Replacing an exponential by a rational function for a Yukawa well in four dimensions

(a) A particle in four dimensions has H = −∇² + V with V = −36e^(−r)/r (ħ²/2m = 1). E₀ is its lowest energy. Enclose E₀ using only rational arithmetic for the lower bound.
(b) E₀ is its lowest energy with angular momentum ℓ = 1. The rest is as in (a).
(c) E₀ is its lowest energy with angular momentum ℓ = 2. The rest is as in (a).

Bounds are rounded outwards (lower ones down, upper ones up). Gaps and percentages come from the rounded numbers as printed.

(a) The ground state has no node, so work among radial states. Here ∇²ψ = ψ″ + 3ψ′/r, with weight r³.

For real W(r), integrating ‖ψ′ + Wψ‖² by parts gives H = A†A + U, with A = d/dr + W and U = V + div W − W², where div W = W′ + 3W/r (it is enough to treat ψ that vanish near r = 0). As A†A ≥ 0, E₀ ≥ inf U, and a number lies under U if the difference can be written with no negative term. Cutting the series of e^r makes the well deeper, so V may be replaced by a rational function under it.

With V ≥ −36/(r + r²) and W = (211r + 241)/(20(r + 1)),
  div W − W² = −(44521r³ + 89042r² + 31561r − 14460)/(400r(r + 1)²)
  r(r + 1)²(U + 227/2) = 879r³/400 + 879r²/200 − 561r/400 + 3/20 = (r − 1/5)²(879r/400 + 15/4) + 381r²/250 + 6r/625 ≥ 0
so E₀ ≥ −227/2 = −113.5.

With V ≥ −36/(r + r² + r³/2) and W = 24(r + 1)/(r² + 2r + 2),
  div W − W² = −24(22r³ + 41r² + 12r − 6)/(r(r² + 2r + 2)²)
  (r² + 2r + 2)²(U + 447/4) = 447r⁴/4 + 447r³ + 366r² − 162r + 15 = (r − 1/6)²(447r²/4 + 1937r/4 + 8381/16) + (1/2)(r − 61/72)² + 941/10368 ≥ 0
so E₀ ≥ −447/4 = −111.75.

Upper bound. With the true V, ψ = e^(−ar) has ⟨H⟩ = a² − 24a(2a/(2a + 1))³, least near a = 11.9. For a = 12, E₀ ≤ 144 − 288(24/25)³ < −110.803.

So −111.750 ≤ E₀ ≤ −110.803, a gap of 0.67% of the kinetic energy (141). Numerically (uncertified) E₀ ≈ −110.8188. On the same scale the lower bounds −113.500 and −111.750 miss it by 1.9% and 0.66%, and the upper by 0.011%.

(b) Writing ψ = rYf(r), with Y a spherical harmonic, makes f a radial function in 6 dimensions, with ∇²f = f″ + 5f′/r and weight r⁵.

For real W(r), integrating ‖f′ + Wf‖² by parts gives H = A†A + U, with A = d/dr + W and U = V + div W − W², where div W = W′ + 5W/r (it is enough to treat f that vanish near r = 0).

With V ≥ −36/(r + r²) and W = 5(2r + 3)/(2(r + 1)),
  div W − W² = −5(20r³ + 40r² − 3r − 30)/(4r(r + 1)²)
  r(r + 1)²(U + 27) = 2r³ + 4r² − 21r/4 + 3/2 = (r − 1/2)²(2r + 6) + r/4 ≥ 0
so E₀ ≥ −27.

With V ≥ −36/(r + r² + r³/2) and W = 2(12r + 19)/(5(r + 1)),
  div W − W² = −2(288r³ + 612r² − 18r − 475)/(25r(r + 1)²)
  r(r + 1)²(r² + 2r + 2)(U + 588/25) = 12r⁵/25 − 24r⁴/25 + 552r³/25 + 302r²/25 − 452r/25 + 4 = (12/25)r³(r − 1)² + (r − 1/3)²(108r/5 + 2988/325) + (5618/325)(r − 22/53)² ≥ 0
so E₀ ≥ −588/25 = −23.52.

Upper bound. With the true V, f = e^(−ar) has ⟨H⟩ = a² − (72a/5)(2a/(2a + 1))⁵, least near a = 6.78. For a = 20/3, E₀ ≤ 400/9 − 96(40/43)⁵ < −22.425.

So −23.520 ≤ E₀ ≤ −22.425, a gap of 2.4% of the kinetic energy (45.9). Numerically (uncertified) E₀ ≈ −22.4589. On the same scale the lower bounds −27.000 and −23.520 miss it by 9.9% and 2.3%, and the upper by 0.074%.

(c) Writing ψ = r²Yf(r), with Y a spherical harmonic, makes f a radial function in 8 dimensions, with ∇²f = f″ + 7f′/r and weight r⁷.

For real W(r), integrating ‖f′ + Wf‖² by parts gives H = A†A + U, with A = d/dr + W and U = V + div W − W², where div W = W′ + 7W/r (it is enough to treat f that vanish near r = 0).

With V ≥ −36/(r + r²) and W = 2(r + 3)/(r + 1),
  div W − W² = −2(2r³ + 5r² − 8r − 21)/(r(r + 1)²)
  r(r + 1)²(U + 36/5) = 16r³/5 + 22r²/5 − 64r/5 + 6 = (r − 2/3)²(16r/5 + 2/3) + 8(r − 5/6)² + 4/27 ≥ 0
so E₀ ≥ −36/5 = −7.2.

With V ≥ −36/(r + r² + r³/2) and W = (5r + 18)/(3(r + 1)),
  div W − W² = −(25r³ + 75r² − 120r − 378)/(9r(r + 1)²)
  r(r + 1)²(r² + 2r + 2)(U + 11/3) = 8r⁵/9 + 7r⁴/9 + 151r³/9 + 2r² − 26r + 12 = (r − 2/3)²(8r³/9 + 53r²/27 + 19r + 6430/243) + 610r/729 + 524/2187 ≥ 0
so E₀ ≥ −11/3 > −3.67.

Upper bound. With the true V, f = e^(−ar) has ⟨H⟩ = a² − (72a/7)(2a/(2a + 1))⁷, least near a = 4.01. For a = 4, E₀ ≤ 16 − (288/7)(8/9)⁷ < −2.03.

So −3.67 ≤ E₀ ≤ −2.03, a gap of 10% of the kinetic energy (15.8). Numerically (uncertified) E₀ ≈ −2.139. On the same scale the lower bounds −7.20 and −3.67 miss it by 32% and 9.7%, and the upper by 0.69%.